Is there a complete gap above band 1 of a centred rectangular lattice with plane group c2mm?

An atom in the infinite continuum has H = −∇² + V with

V = 4 cos x cos y + 3 cos 2y.

The coordinates are the phases bᵢ·r of the conventional cell's reciprocal basis, so ∇² = ∂x² + 1.5∂y², with energies in units of ħ²b₁²/2m. Reciprocal vectors G = (h, j) have integer entries with h + j even, and |G|² = h² + 1.5j². Bound Δ = min E₂(k) − max E₁(k), over the whole Brillouin zone of the primitive cell.

Bounds are rounded outwards (lower ones down, upper ones up), and squared distances are rounded up. Percentages and bounds on Δ come from the printed numbers, unless marked “before rounding” or “by slope”.

Term by term V ≥ −(4×1 + 3×1) = −7, and subdividing the cell proves V ≥ v = −3.67.

Symmetry and time reversal leave 1/4 of the zone, a quadrilateral with corners Γ = (0, 0), (1, 0), (1, 1/6) and (0, 5/6), where |k|² ≤ 25/24. Plane waves up to a cutoff give upper bounds. On the rest H(k) ≥ d(G) = (|G| − |k|max)² − 3.67. If every d exceeds 0.5, subtracting Σ V|G⟩⟨G|V/(d − 0.5) over them (Schur) gives a lower matrix, whose levels below 0.5 are lower bounds at every k. Where a coarse search puts the edges, the two matrices give:

G² up to | waves | least d | E₁ at (1, 0) | E₂ at (1, 0)
6 | 9 | (√10 − 1.02)² − 3.67 ≈ 0.9 | [−13.458, −0.460] | [−5.859, −0.144]
16 | 23 | (√22 − 1.02)² − 3.67 ≈ 9.8 | [−0.6453, −0.6353] | [−0.404, −0.389]
38.5 | 51 | (√40 − 1.02)² − 3.67 ≈ 24.5 | [−0.640343, −0.640302] | [−0.395921, −0.395891]

With 51 waves, the symmetry points and corners show that Δ ≤ −0.395 + 0.641 = 0.246:

k | levels for V = 0 | E₁ | E₂
Γ | 0, 5/2 (×4) | [−1.226, −1.225] | [0.443, 0.444]
(1/2, 1/2) | 5/8 (×2) | [−0.970, −0.969] | [−0.301, −0.300]
(1, 0) | 1 (×2) | [−0.641, −0.640] | [−0.396, −0.395]
(1, 1/6) | 25/24 (×3) | [−0.732, −0.731] | [−0.301, −0.300]

In between, use that H(k) − |k|² is affine in k. Cut the domain into six cells and freeze the lowest state of each centre. Its energy is at least E₁ and convex in k, so the corners prove E₁ ≤ −0.448:

corners | top Ritz value there
Γ, (1/2, 0), (1/2, 1/12) | −1.203, −1.012, −1.005
Γ, (1/2, 1/12), (1/2, 1/2) | −1.158, −1.004, −0.772
Γ, (1/2, 1/2), (0, 5/6) | −1.038, −0.838, −0.567
(1/2, 0), (1, 0), (1/2, 1/12) | −1.001, −0.448, −0.999
(1/2, 1/12), (1, 0), (1, 1/6) | −0.862, −0.548, −0.604
(1/2, 1/12), (1, 1/6), (1/2, 1/2) | −0.883, −0.571, −0.918

For E₂, cut the domain afresh, and in each cell add to the lower matrix a large multiple of the projector on the centre's lowest state. That has rank one, so the least eigenvalue μ is still at most E₂. For any point c, μ − |k − c|² is concave in k, so its least value at the corners bounds the whole cell. With rounded entries this gives E₂ ≥ −0.452:

corners | μ there | c | squared distance to c | least difference
Γ, (1/2, 1/12), (1/4, 1/4) | 0.438, −0.166, 0.023 | (1/2, 1/12) | 0.261, 0, 0.105 | −0.166
Γ, (1/2, 1/2), (0, 5/12) | 0.408, −0.452, 0.141 | (1/2, 1/2) | 0.625, 0, 0.261 | −0.452
Γ, (1, 0), (1, 1/6) | 0.435, −0.399, −0.411 | (0.92, 0.11) | 0.865, 0.025, 0.012 | −0.430
(0, 5/12), (1/2, 1/2), (0, 5/6) | 0.115, −0.358, −0.326 | (0.27, 0.65) | 0.155, 0.087, 0.124 | −0.450
(1/4, 1/4), (1/2, 1/12), (1/2, 1/2) | 0.018, −0.183, −0.397 | (0.5, 0.46) | 0.129, 0.213, 0.003 | −0.400
(1/2, 1/12), (1, 1/6), (1/2, 1/2) | −0.262, −0.310, −0.320 | (0.74, 0.34) | 0.157, 0.113, 0.096 | −0.423

Conversely, E₁ ≥ −0.640343 at (1, 0) and E₂ ≤ −0.395891 there too, so Δ ≤ 0.244452. The slack is the distance to that, as a share of its size. Now bisect the worst cell repeatedly, each half keeping its parent's bound if that is better. Here the corner values and distances aren't rounded. For comparison, the last column uses only that √(E + 3.67) has slope at most 1 in k, with at least as many cells.

cells | max E₁ ≤ | min E₂ ≥ | Δ ≥ | slack | time | Δ ≥, by slope
2 + 2 | −0.370 | −0.774 | −0.404 | 265% | 10 ms | −4.121
6 + 6 | −0.448 | −0.452 | −0.004 | 102% | 39 ms | −2.646
24 + 24 | −0.628 | −0.398 | 0.230 | 5.9% | 0.2 s | −0.856
100 + 100 | −0.640302 | −0.395921 | 0.244381 | 0.029% | 0.8 s | −0.096

So 0.244381 ≤ Δ ≤ 0.244452, and the gap is complete. Before rounding, the cutoff's uncertainty in the two levels behind the upper bound makes up nearly all of this interval. Discarding the cells whose bounds rule them out puts the maximum within 0.008 of (1, 0) and the minimum within 0.008 of (1, 0), up to symmetry.

The same proof at other depths gives:

V scaled by | max E₁ | min E₂ | Δ
0.25 | [0.733, 0.734] | [0.699, 0.700] | [−0.035, −0.033]
0.5 | [0.318, 0.319] | [0.504, 0.505] | [0.185, 0.187]
0.75 | [−0.145, −0.144] | [0.135, 0.136] | [0.279, 0.281]
1 | [−0.640343, −0.640302] | [−0.395921, −0.395891] | [0.244381, 0.244452]

The gap opens between 0.25 and 0.5 times this depth.